Building a superpotential for the soft-core Coulomb potential, one function at a time

In the continuum in three dimensions, H = −½∇² + V(r) in atomic units, with V(r) = −1/√(r² + 1). Bound the lowest level E with ℓ = 3 and with ℓ = 6 by factorizing H. Errors are relative to the binding energy.

Bounds are rounded outwards (lower ones down, upper ones up). Errors come from the printed numbers, unless stated otherwise; those marked "under" are worst cases, rounded up.

For ℓ = 3 and any φ(r), let A = d/dr − 4/r + φ. On reduced radial functions H = ½A†A + L, where L = V + ½(φ′ + 8φ/r − φ²), so E ≥ inf L (Barta), as A†A ≥ 0. If the solution of Au = 0 has a finite norm and energy, it gives the upper bound ⟨L⟩. Maximizing inf L is a convex problem. Of 27 candidate terms, each step adds the one that does best and can be rounded and proved in interval arithmetic, with near ties going to the shorter formula. A few of the others, picked by rank, are compared with it, using unrounded and uncertified optima. The tables give each step's bounds, L at a few radii, and the time to round and prove the lower bound. Errors are measured from the middle of the node count's interval.

1. Alone, a constant leaves an error of 0.20%. Using 1/(50 + r) instead would make it 32 times as large, and using e^(−0.02r) instead would make it 42 times as large. With φ = 0.2486, L = 0.9944/r − 0.03090098 − 1/√(1 + r²) ≥ −0.03113, tightest at r ≈ 16. Here u = r⁴ exp(−0.2486r).
2. Adding r/√(25 + r²) removes 94% of the error. That gain would be 89% as large with e^(−0.2r), 63% with r/(400 + r²) and under 1% with 1/r. With φ = 0.2266 + 0.02236r/√(25 + r²), L = 0.9064/r − 0.02567378 − 1/√(1 + r²) + 0.10062/√(25 + r²) − 0.005066776r/√(25 + r²) − 0.0002499848r²/(25 + r²) − 0.01118r²/(25 + r²)^(3/2) ≥ −0.0310719, tightest at r ≈ 8.4 and 19. Here u = r⁴ exp(−0.2266r − 0.02236√(25 + r²)).
3. Adding e^(−0.2r) removes 58% of the error. That gain would be 66% as large with r e^(−0.0025r²), 42% with r/√(2500 + r²) and under 1% with 1/r. With φ = 0.219 + 0.03011r/√(25 + r²) + 0.00474e^(−0.2r), φ′ = 0.75275/(25 + r²)^(3/2) − 0.000948e^(−0.2r) and L ≥ −0.0310699, tightest at r ≈ 7.9, 16 and 31.

A validated node count gives −0.0310684610 < E < −0.0310684609.
step | lower | error | upper | error | L(6) | L(12) | L(17) | L(24) | L(40) | time
1 | −0.03113 | 0.20% | −0.03106776 | 0.0023% | −0.02957 | −0.031080 | −0.031129 | −0.031098 | −0.031033 | 8 ms
2 | −0.0310719 | 0.011% | −0.031068450 | 0.000035% | −0.0310078 | −0.0310687 | −0.0310715 | −0.0310702 | −0.0310568 | 40 ms
3 | −0.0310699 | 0.0046% | −0.0310684541 | 0.000022% | −0.0310397 | −0.0310690 | −0.0310698 | −0.0310697 | −0.0310691 | 70 ms

Refitting without one term multiplies the final unrounded error by 230 (a constant), 6.9 (r/√(25 + r²)) and 2.4 (e^(−0.2r)). At step 3 the dual optimum (uncertified), the lowest-energy distribution that these terms can't rule out, puts probabilities 0.084, 0.718 and 0.198 at r ≈ 7.79, 16.0 and 30.8. Its ⟨r⟩ ≈ 18.2 and ⟨V⟩ ≈ −0.0619 compare with the true 18.1 and −0.0618.

For ℓ = 6, L = V + ½(φ′ + 14φ/r − φ²).

1. Alone, a constant leaves an error of 0.011%. Using 1/(200 + r) instead would make it 270 times as large, and using e^(−0.005r) instead would make it 330 times as large. With φ = 0.14277, L = 0.99939/r − 0.01019163645 − 1/√(1 + r²) ≥ −0.0101999, tightest at r ≈ 50. Here u = r⁷ exp(−0.14277r).
2. Adding r/√(400 + r²) removes 96% of the error. That gain would be 94% as large with e^(−0.05r). With φ = 0.14202 + 0.0007876r/√(400 + r²), L = 0.99414/r − 0.0100848402 − 1/√(1 + r²) + 0.005907/√(400 + r²) − 0.000111854952r/√(400 + r²) − 0.00000031015688r²/(400 + r²) − 0.0003938r²/(400 + r²)^(3/2) ≥ −0.010198798, tightest at r ≈ 36 and 67. Here u = r⁷ exp(−0.14202r − 0.0007876√(400 + r²)).

A validated node count gives −0.0101987518 < E < −0.0101987517.
step | lower | error | upper | error | L(20) | L(39) | L(51) | L(66) | L(90) | time
1 | −0.0101999 | 0.011% | −0.01019875090 | 8.3×10⁻⁶% | −0.0101598 | −0.0101989 | −0.0101998 | −0.0101991 | −0.0101977 | 10 ms
2 | −0.010198798 | 0.00045% | −0.01019875174 | under 6×10⁻⁷% | −0.01019282 | −0.010198789 | −0.010198779 | −0.010198798 | −0.010198752 | 60 ms

At step 2 the dual optimum (uncertified), the lowest-energy distribution that these terms can't rule out, puts probabilities 0.42 and 0.58 at r ≈ 36.8 and 64.5. Its ⟨r⟩ ≈ 52.9 and ⟨V⟩ ≈ −0.0204 compare with the true 52.5 and −0.0204.

These factorizations alone put the excitation energy between 0.0208696 and 0.0208712.